Casimir bounds for spins 3/2 on a 3×5 grid

All 15 sites have spin s = 3/2. H = Σ J Sᵢ·Sⱼ over 22 bonds:
J = 1 on the path 1–2–…–5, the path 6–7–…–10, the path 11–12–…–15, 1–6, 2–7, 3–8, 4–9, 5–10, 6–11, 7–12, 8–13, 9–14, 10–15
Bound E₀, the lowest of its 1.1×10⁹ energies, by splitting H into solvable pieces.

Bounds, including those in the coupled state's steps, are rounded outwards (lower ones down, upper ones up). Gaps, the slack and its shares come from the printed numbers.

If H is a sum of pieces, E₀ is at least the sum of their lowest eigenvalues. S(A) sums the spins on the sites A, so S(A)² = Σ s(s+1) + 2Σ Sᵢ·Sⱼ. Two such spins of sizes a and b, coupled to c (written a ⊗ b → c), have S(A)·S(B) = [c(c+1) − a(a+1) − b(b+1)]/2. Images are under the 4 symmetries generated by (1 5)(2 4)(6 10)(7 9)(11 15)(12 14) and (1 11)(2 12)(3 13)(4 14)(5 15).

Minimizing each bond, E₀ ≥ −22×(3/2)×(3/2 + 1) = −82.5. That would need S₇·S(2,6,8,12) = −4×3.75 = −15, below its minimum −10.5.

A star is a site with some of its neighbours. A linear program shares the couplings among stars:
  S₈·S(3,7,9,13) ≥ −(3/2)×(6 + 1) = −10.5
  S₂·S(1,3,7) ≥ −(3/2)×(9/2 + 1) = −8.25; likewise S₄·S(3,5,9), S₁₂·S(7,11,13) and S₁₄·S(9,13,15)
  S₆·S(1,7,11) ≥ −(3/2)×(9/2 + 1) = −8.25; likewise S₁₀·S(5,9,15)
So E₀ ≥ −10.5 − 4×8.25 − 2×8.25 = −60. Bicliques such as S(1,7)·S(2,6) gain nothing.

Any state's mean energy bounds E₀ from above. A collinear state with 2, 4, 6, 8, 10, 12, 14 down satisfies every bond and gives −22×2.25 = −49.5. In a coupled state Sᵢ acts as gᵢS(A) (projection theorem), with g = 1 at first. Joining A to B adds the energy K times the product S(A)·S(B), where K = Σ J gᵢgⱼ over the bonds between them:
  Align S(1,7,11) to 9/2: g = 1/3.
  Align S(4,8,14) to 9/2: g = 1/3.
  Align S(5,9,15) to 9/2: g = 1/3.
  S(1,7,11) with S₆, 9/2 ⊗ 3/2 → 3: product (12 − 24.75 − 3.75)/2 = −8.25, K = 3×1×(1/3) = 1, energy −8.25; g scales by (24.75 − 8.25)/12 = 11/8 and −3/8.
  S(1,6,7,11) with S₃, 3 ⊗ 3/2 → 9/2: product (24.75 − 12 − 3.75)/2 = 4.5, K = 0, energy 0; g scales by (12 + 4.5)/24.75 = 2/3 and 1/3.
  S(1,3,6,7,11) with S₂, 9/2 ⊗ 3/2 → 3: product (12 − 24.75 − 3.75)/2 = −8.25, K = 2×1×(11/36) + 1×(1/3) = 17/18, energy −187/24; g scales by (24.75 − 8.25)/12 = 11/8 and −3/8.
  S(5,9,15) with S₁₀, 9/2 ⊗ 3/2 → 3: product (12 − 24.75 − 3.75)/2 = −8.25, K = 3×1×(1/3) = 1, energy −8.25; g scales by (24.75 − 8.25)/12 = 11/8 and −3/8.
  S(1,2,3,6,7,11) with S₁₃, 3 ⊗ 3/2 → 9/2: product (24.75 − 12 − 3.75)/2 = 4.5, K = 0, energy 0; g scales by (12 + 4.5)/24.75 = 2/3 and 1/3.
  S(1,2,3,6,7,11,13) with S₁₂, 9/2 ⊗ 3/2 → 3: product (12 − 24.75 − 3.75)/2 = −8.25, K = 2×1×(121/432) + 1×(1/3) = 193/216, energy −2123/288; g scales by (24.75 − 8.25)/12 = 11/8 and −3/8.
  S(1,2,3,6,7,11,12,13) with S(5,9,10,15), 3 ⊗ 3 → 6: product (42 − 12 − 12)/2 = 9, K = 0, energy 0; g scales by 1/2 and 1/2.
  S(1,2,3,5,6,7,9…13,15) with S(4,8,14), 6 ⊗ 9/2 → 3/2: product (3.75 − 42 − 24.75)/2 = −31.5, K = 2×1×(121/576)×(1/3) + 7×1×(11/48)×(1/3) + 1×(1331/6912)×(1/3) > 0.738956, energy < −23.2771.
So E₀ ≤ −2×8.25 − 187/24 − 2123/288 − 23.2771 < −54.940, with S = 3/2.

method | certified E₀ | relative gap to −57.760
22 bonds | ≥ −82.500 | 43%
+ 69 stars | ≥ −60.000 | 3.9%
+ 8 bicliques | ≥ −60.000 | 3.9%
+ mixtures of S(A)², S(B)², S(A)·S(B) on pairs, ≤ 6 connected sites, stars or bicliques (0.7 s) | ≥ −60.000 | 3.9%
SDP, ⟨O†O⟩ ≥ 0 for O linear in the spins (34 moments, <0.1 s) | ≥ −82.501 | 43%
SDP, O quadratic (1509 moments, 4 s) | ≥ −57.985 | 0.39%
collinear | ≤ −49.500 | 14%
coupled | ≤ −54.940 | 4.9%
matrix-product state (80 multiplets kept, S = 3/2, 4 s) | ≤ −57.760 | 0

Uncertified ⟨Sᵢ·Sⱼ⟩, averaged over images, in the matrix-product state (coupled state in brackets): −2.79 (−2.41) on 1–2, −2.75 (−2.75) on 1–6, −2.59 (−2.53) on 2–3, −2.54 (−2.41) on 2–7, −2.57 (−2.31) on 3–8, −2.52 (−2.75) on 6–7, −2.44 (−2.21) on 7–8. The last split's slack, −57.76 + 60 = 2.24, divides among its pieces by how far their means in that state (from unrounded correlations) exceed their minima:
piece | mean | minimum | share with images
S₂·S(1,3,7) | −7.92 | −8.25 | 59%
S₈·S(3,7,9,13) | −10.03 | −10.5 | 21%
S₆·S(1,7,11) | −8.026 | −8.25 | 20%